A ring of 23 squares around 1/10 of a flux quantum

· · · A · · ·
· B C D · · ·
· E ○ F G H ·
· I ○ ○ J K L
M N O P Q R ·
S T U V W · ·

A flux f = 1/10 threads the hole ○, and the lettered unit squares are field-free, with Neumann walls. Bound the lowest eigenvalue λ₁ of the continuum magnetic Laplacian.

Bounds, including those on the difference between two levels, are rounded outwards (lower ones down, upper ones up). Gaps and that difference come from the printed bounds.

For an upper bound, let ψ have constant modulus, and let its phase change only across the strips from the hole to the outside: C, E and I of length 1; OU and PV of length 2; ADF, FGH and JKL of length 3. They cross at right angles in F, and add like resistors, to Σ1/length = 5, so λ₁ ≤ (π/5)²/(23×5) ≤ 0.00344.

From below, split ψ into its means on the squares and a remainder, which costs at least π². That gives 1/λ₁ ≤ 1/a + 1/π², where a is the lowest level of the squares' graph Laplacian, with the phase π/5 on NO and TU. Less 0.00168, that matrix has these Gaussian pivots:

square | neighbours | diagonal | pivot
A | D | 0.99832 | 0.998
B | C E | 1.99832 | 1.998
C | B D | 1.99832 | 1.498
D | A C F | 2.99832 | 1.329
E | B I | 1.99832 | 1.247
F | D G | 1.99832 | 1.195
G | F H J | 2.99832 | 2.162
H | G K | 1.99832 | 1.536
I | E N | 1.99832 | 1.145
J | G K Q | 2.99832 | 2.387
K | H J L R | 3.99832 | 2.631
L | K | 0.99832 | 0.618
M | N S | 1.99832 | 1.998
N | I M O T | 3.99832 | 2.616
O | N P U | 2.99832 | 2.616
P | O Q V | 2.99832 | 2.616
Q | J P R W | 3.99832 | 3.005
R | K Q | 1.99832 | 0.785
S | M T | 1.99832 | 1.384
T | N S U | 2.99832 | 1.458
U | O T V | 2.99832 | 1.456
V | P U W | 2.99832 | 1.386
W | Q V | 1.99832 | 6.2×10⁻⁵

All 23 are positive, so a > 0.00168 and λ₁ ≥ 0.00167. On Crouzeix–Raviart triangles of diameter h:

h | edges | Liu's bound | linear Ritz | gap/Ritz | time
1 | 155 | 0.00189 | 0.00241 | 22% | 10 ms
1/2 | 586 | 0.00202 | 0.00224 | 9.8% | 30 ms
1/4 | 2276 | 0.002079 | 0.002163 | 3.9% | 50 ms
1/8 | 8968 | 0.002102 | 0.002136 | 1.6% | 0.2 s

Given Liu's bound on a higher level, Lehmann–Goerisch with quartic elements encloses two.

f | graph bound | given | λ₁ | λ₂ | strips' bound
1/10 | 0.00167 | λ₃ ≥ 0.245 | 0.002119 to 0.002120 | 0.1697 to 0.1698 | π²/2875 ≤ 0.00344
1/5 | 0.00662 | λ₃ ≥ 0.274 | 0.008362 to 0.008363 | 0.1411 to 0.1412 | 4π²/2875 ≤ 0.0138
3/10 | 0.0143 | λ₃ ≥ 0.301 | 0.01826 to 0.01827 | 0.1136 to 0.1137 | 9π²/2875 ≤ 0.0309
2/5 | 0.0236 | λ₃ ≥ 0.321 | 0.03020 to 0.03021 | 0.09073 to 0.09075 | 16π²/2875 ≤ 0.0550
9/20 | 0.0274 | λ₃ ≥ 0.326 | 0.03523 to 0.03524 | 0.08293 to 0.08294 | 81π²/11500 ≤ 0.0696
1/2 | 0.0290 | λ₃ ≥ 0.328 | 0.03735 to 0.03736 | 0.07988 to 0.07989 | π²/115 ≤ 0.0859

At f = 1/2 they avoid crossing by 0.0425 to 0.0426, and the lower quartic state has these probabilities, in percent and uncertified:

   ·    ·    ·  1.3    ·    ·    ·
   · <0.1  0.4  1.5    ·    ·    ·
   ·  0.6    ○  2.7  4.4  5.5    ·
   ·  2.4    ○    ○  5.6  6.1  6.4
 4.9  4.6  5.4  6.1  6.3  6.4    ·
 5.3  5.4  5.8  6.3  6.6    ·    ·